The equation of state of the Hubbard model on the diamond chain

Spin-½ electrons move on an infinite one-dimensional lattice with sites A, B and C in each cell. Each cell's bonds, with the far end's cell offset in brackets, are A–B, A–C, B–A(1), C–A(1). Coordination numbers are 4 for A, and 2 for B and C.

  H = −Σ_bonds t T_ij + Σ_sites U d_i,

with T_ij = Σ_σ (c†_iσ c_jσ + h.c.), n_i = n_i↑ + n_i↓ and d_i = n_i↑ n_i↓. Here t = 1 and U = 2. Let e(n) be the ground-state energy per site at n electrons per site. What do bounds on it prove about the chemical potential, the charge gap at n = 1 and phase separation?

Bounds are rounded outwards (lower ones down, upper ones up), the lines' intercepts down and trial values Φ up. Percentages come from the printed numbers.

Lower bounds come from Anderson's argument. In a symmetry-averaged state equivalent terms have equal means, so one cell of H − μ Σ n_i has the same mean as any cluster operator h with the same total coefficient for each type of term. That mean is at least the lowest level of h over all particle numbers. The equivalent sites are B ~ C. The coefficients are optimized on the sites A0 B0 C0 A1, and then on A0 B0 C0 A1 B1 C1 A2 B2, there with T_ij and S_i·S_j allowed on further pairs (S_i the spin at i), in 25 s a point. Sites are named by position, so B1 is site B of cell 1. Upper bounds are from matrix-product states of bond dimension up to 56. The gap between the two is given relative to the energy that the upper bound gains over uncorrelated sites, filled at random so as to minimize just the on-site terms.

At n = 1, with sites numbered from 1 as listed, the coefficients on four sites, at μ = 1, round to
  h = −4(T_12 + T_13 + T_24 + T_34)/4 + 2(d_1 + d_4)/2 + 4(d_2 + d_3)/2 − (n_1 + n_4)/2 − 2(n_2 + n_3)/2.
With 0, 1, 2, … electrons the lowest levels are about 0.00, −2.77, −5.22, −5.75, −6.069, −5.75, −5.22, −2.77, 0.00. The proved minimum gives e ≥ [−6.0691 + 1 × 3]/3 ≥ −1.024.

The table's other lower bounds, including all those on 8 sites, come from separate certificates that are not shown. Unless stated otherwise, what follows uses the better lower bound in each row. Each certificate holds at every density, as a line of slope μ below e(n).
n | lower bound, 4 sites | lower bound, 8 sites | upper bound | uncorrelated sites | gap | the better bound's line
1/6 | −0.472 | −0.463 | −0.448 | 0 | 3.3% | −0.025 − 2.63n
1/3 | −0.899 | −0.835 | −0.799 | 0 | 4.5% | −0.258 − 1.731n
1/2 | −1.236 | −1.046 | −0.995 | 0 | 5.1% | −0.768 − 0.556n
2/3 | −1.166 | −1.066 | −1.014 | 0 | 5.1% | −1.346 + 0.42n
5/6 | −1.096 | −0.992 | −0.929 | 0 | 6.8% | −1.368 + 0.451n
1 | −1.024 | −0.900 | −0.850 | 0 | 5.9% | −1.899 + 0.999n
7/6 | −0.763 | −0.659 | −0.596 | 0.333 | 6.8% | −2.467 + 1.549n
Exactly, e(0) = 0 and e(2) = 2.

Since e is convex, its slopes on either side of n lie between those of any chords to a lower and a higher density. The best chords give:
  n = 1/6: μ ≥ (−0.463 − 0)/(1/6) ≥ −2.78 and μ ≤ (−0.799 + 0.463)/(1/6) ≤ −2.01
  n = 1/3: μ ≥ (−0.835 + 0.448)/(1/6) ≥ −2.33 and μ ≤ (−0.995 + 0.835)/(1/6) ≤ −0.96
  n = 1/2: μ ≥ (−1.046 + 0.799)/(1/6) ≥ −1.49 and μ ≤ (−1.014 + 1.046)/(1/6) ≤ 0.20
  n = 2/3: μ ≥ (−1.066 + 0.995)/(1/6) ≥ −0.43 and μ ≤ (−0.850 + 1.066)/(1/3) ≤ 0.65
  n = 5/6: μ ≥ (−0.992 + 1.014)/(1/6) ≥ 0.13 and μ ≤ (−0.850 + 0.992)/(1/6) ≤ 0.86
  n = 1: μ ≥ (−0.900 + 1.014)/(1/3) ≥ 0.34 and μ ≤ (−0.596 + 0.900)/(1/6) ≤ 1.83
  n = 7/6: μ ≥ (−0.659 + 0.850)/(1/6) ≥ 1.14 and μ ≤ (2 + 0.659)/(5/6) ≤ 3.20
The charge gap at n = 1, the jump of the slope, is at most 1.83 − 0.34 = 1.49. Chords cannot show that it is positive.

If two densities coexist, e is linear between them. That rules out these pairs, and any that enclose them:
  0 and 1/3: mixed with weights 1/2 and 1/2, they have energy at least −0.418, but e(1/6) ≤ −0.448;
  1/6 and 1/2: mixed with weights 1/2 and 1/2, they have energy at least −0.755, but e(1/3) ≤ −0.799;
  1/3 and 2/3: mixed with weights 1/2 and 1/2, they have energy at least −0.951, but e(1/2) ≤ −0.995;
  1/2 and 1: mixed with weights 2/3 and 1/3, they have energy at least −0.998, but e(2/3) ≤ −1.014;
  5/6 and 7/6: mixed with weights 1/2 and 1/2, they have energy at least −0.826, but e(1) ≤ −0.850;
  1 and 2: mixed with weights 5/6 and 1/6, they have energy at least −0.417, but e(7/6) ≤ −0.596.

At a given μ the density minimizes e − μn. A line a + sn and a trial value Φ of e − μn then require a + (s − μ)n ≤ Φ.
  At μ = −2 the state with n = 1/3 reaches −0.132, so n ≥ (−0.132 + 0.025)/(−2.63 + 2) ≥ 0.16 and n ≤ (−0.132 + 0.768)/(−0.556 + 2) ≤ 0.45.
  At μ = −1 the state with n = 1/2 reaches −0.495, so n ≥ (−0.495 + 0.258)/(−1.731 + 1) ≥ 0.32 and n ≤ (−0.495 + 1.346)/(0.42 + 1) ≤ 0.60.
  At μ = 0 the state with n = 2/3 reaches −1.014, so n ≥ (−1.014 + 0.768)/(−0.556) ≥ 0.44 and n ≤ (−1.014 + 1.368)/0.451 ≤ 0.79.
  At μ = 0.5 the state with n = 1 reaches −1.350, so n ≥ (−1.350 + 0.768)/(−0.556 − 0.5) ≥ 0.55 and n ≤ (−1.350 + 2.467)/(1.549 − 0.5) ≤ 1.07.